A one-dimensional mixture of four Bose gases with contact repulsion

Spinless particles fill an infinite line, with ħ = 1, total density 1 and pair potentials λc δ(x − x′). We bound the ground-state energy per particle, E, at λ = 0.05, 0.2, 0.5 and 10.

Species | Density | Mass | c with A | c with B | c with C | c with D
A (boson) | 0.2 | 1 | 3 | 2 | 2 | 0
B (boson) | 0.2 | 1 | 2 | 4 | 2 | 2
C (boson) | 0.5 | 1 | 2 | 2 | 5 | 2
D (boson) | 0.1 | 1 | 0 | 2 | 2 | 4

Bounds on E and e(γ) are rounded outwards (lower ones down, upper ones up). Gaps come from the printed numbers.

A Lieb–Liniger gas of density n, inverse mass μ and coupling g has the energy density μn³e(γ)/2, with γ = g/(μn). Here e rises from γ at weak coupling to π²/3, and is enclosed from its integral equation, at the unrounded γ. The lowest state of any symmetry is bosonic, so this is a lower bound for any set of species that share μ and g. Split H into such pieces, where the μ's of those that hold a species add to at most its 1/mass, and the g's of those that hold a pair to at most its λc. The pieces' energies add to a lower bound.

λ | Piece | n | μ | g | γ | e(γ) ≥ | Energy
0.05 | ABC | 0.9 | 0.49 | 0.1 | 0.227 | 0.1842 | 0.03290
0.05 | BD | 0.3 | 0.508 | 0.1 | 0.656 | 0.4581 | 0.00314
0.05 | CD | 0.6 | 0.36 | 0.1 | 0.463 | 0.3430 | 0.01334
0.05 | A | 0.2 | 0.51 | 0.05 | 0.490 | 0.3599 | 0.00073
0.05 | C | 0.5 | 0.15 | 0.05 | 0.667 | 0.4640 | 0.00435
So E ≥ 0.0544.
0.2 | ABC | 0.9 | 0.52 | 0.4 | 0.855 | 0.5658 | 0.10724
0.2 | BD | 0.3 | 0.48 | 0.4 | 2.78 | 1.292 | 0.00837
0.2 | CD | 0.6 | 0.35 | 0.4 | 1.90 | 1.016 | 0.03840
0.2 | A | 0.2 | 0.48 | 0.2 | 2.08 | 1.078 | 0.00207
0.2 | C | 0.5 | 0.13 | 0.2 | 3.08 | 1.372 | 0.01115
So E ≥ 0.1672.
0.5 | ABC | 0.9 | 0.58 | 1 | 1.92 | 1.020 | 0.2156
0.5 | BD | 0.3 | 0.417 | 0.999 | 7.99 | 2.144 | 0.0121
0.5 | CD | 0.6 | 0.32 | 1 | 5.21 | 1.802 | 0.0623
0.5 | A | 0.2 | 0.42 | 0.5 | 5.95 | 1.912 | 0.0032
0.5 | B | 0.2 | 0.003 | 0.001 | 1.67 | 0.9283 | 0.00001
0.5 | C | 0.5 | 0.1 | 0.5 | 10.0 | 2.310 | 0.0144
0.5 | D | 0.1 | 0.263 | 0.001 | 0.0380 | 0.03497 | 5×10⁻⁶
So E ≥ 0.307. Unused coupling: BD 0.001.
10 | ABC | 0.9 | 1 | 20 | 22.2 | 2.773 | 1.0108
10 | D | 0.1 | 1 | 40 | 400 | 3.257 | 0.0016
So E ≥ 1.012. Unused coupling: AA 10, BB 20, BD 20, CC 30, CD 20.

From above, a group of species shares one Lieb–Liniger wavefunction, with μ averaged over its particles and g over its pairs. Groups that overlap are independent, and add the mean field λc n n′ for each two of their species. Separate domains divide the line; n is then the density inside one, and its energy is weighted by its share.

λ | Group | Domain (share) | n | μ | g | γ | e(γ) ≤ | Energy
0.05 | AB | 1 (1) | 0.4 | 1 | 0.1375 | 0.344 | 0.2659 | 0.00851
0.05 | C | 1 (1) | 0.5 | 1 | 0.25 | 0.500 | 0.3660 | 0.02288
0.05 | D | 1 (1) | 0.1 | 1 | 0.2 | 2.00 | 1.051 | 0.00053
Mean field adds 0.02700, so E ≤ 0.0590.
0.2 | A | 1 (0.23) | 20/23 | 1 | 0.6 | 0.690 | 0.4772 | 0.03608
0.2 | D | 1 (0.23) | 10/23 | 1 | 0.8 | 1.84 | 0.9935 | 0.00939
0.2 | B | 2 (0.77) | 20/77 | 1 | 0.8 | 3.08 | 1.373 | 0.00926
0.2 | C | 2 (0.77) | 50/77 | 1 | 1 | 1.54 | 0.8786 | 0.09262
Mean field adds 0.05195, so E ≤ 0.1993.
0.5 | A | 1 (0.23) | 20/23 | 1 | 1.5 | 1.73 | 0.95066 | 0.0719
0.5 | D | 1 (0.23) | 10/23 | 1 | 2 | 4.60 | 1.7000 | 0.0161
0.5 | BC | 2 (0.77) | 10/11 | 1 | 181/98 | 2.03 | 1.0613 | 0.3070
So E ≤ 0.395.
10 | A | 1 (0.23) | 20/23 | 1 | 30 | 34.5 | 2.9406 | 0.2224
10 | D | 1 (0.23) | 10/23 | 1 | 40 | 92.0 | 3.1515 | 0.0298
10 | BC | 2 (0.77) | 10/11 | 1 | 1810/49 | 40.6 | 2.9893 | 0.8647
So E ≤ 1.117.

Method | λ = 0.05 | λ = 0.2 | λ = 0.5 | λ = 10
E ≥, pieces of one species (0.09 s per λ) | 0.0279 | 0.0784 | 0.129 | 0.224
E ≥, pieces of up to two species (0.1 s) | 0.0493 | 0.1484 | 0.264 | 0.577
E ≥, pieces of up to three species (0.1 s) | 0.0544 | 0.1672 | 0.307 | 1.012
E ≥, pieces of up to four species (0.2 s) | 0.0544 | 0.1672 | 0.307 | 1.012
E ≤, all independent | 0.0590 | 0.2025 | 0.440 | 6.425
E ≤, one group | 0.0598 | 0.2018 | 0.412 | 1.435
E ≤, all apart | 0.0869 | 0.2808 | 0.544 | 1.498
E ≤, best grouping | 0.0590 | 0.1993 | 0.395 | 1.117
best gap/upper bound | 7.8% | 16% | 22% | 9.4%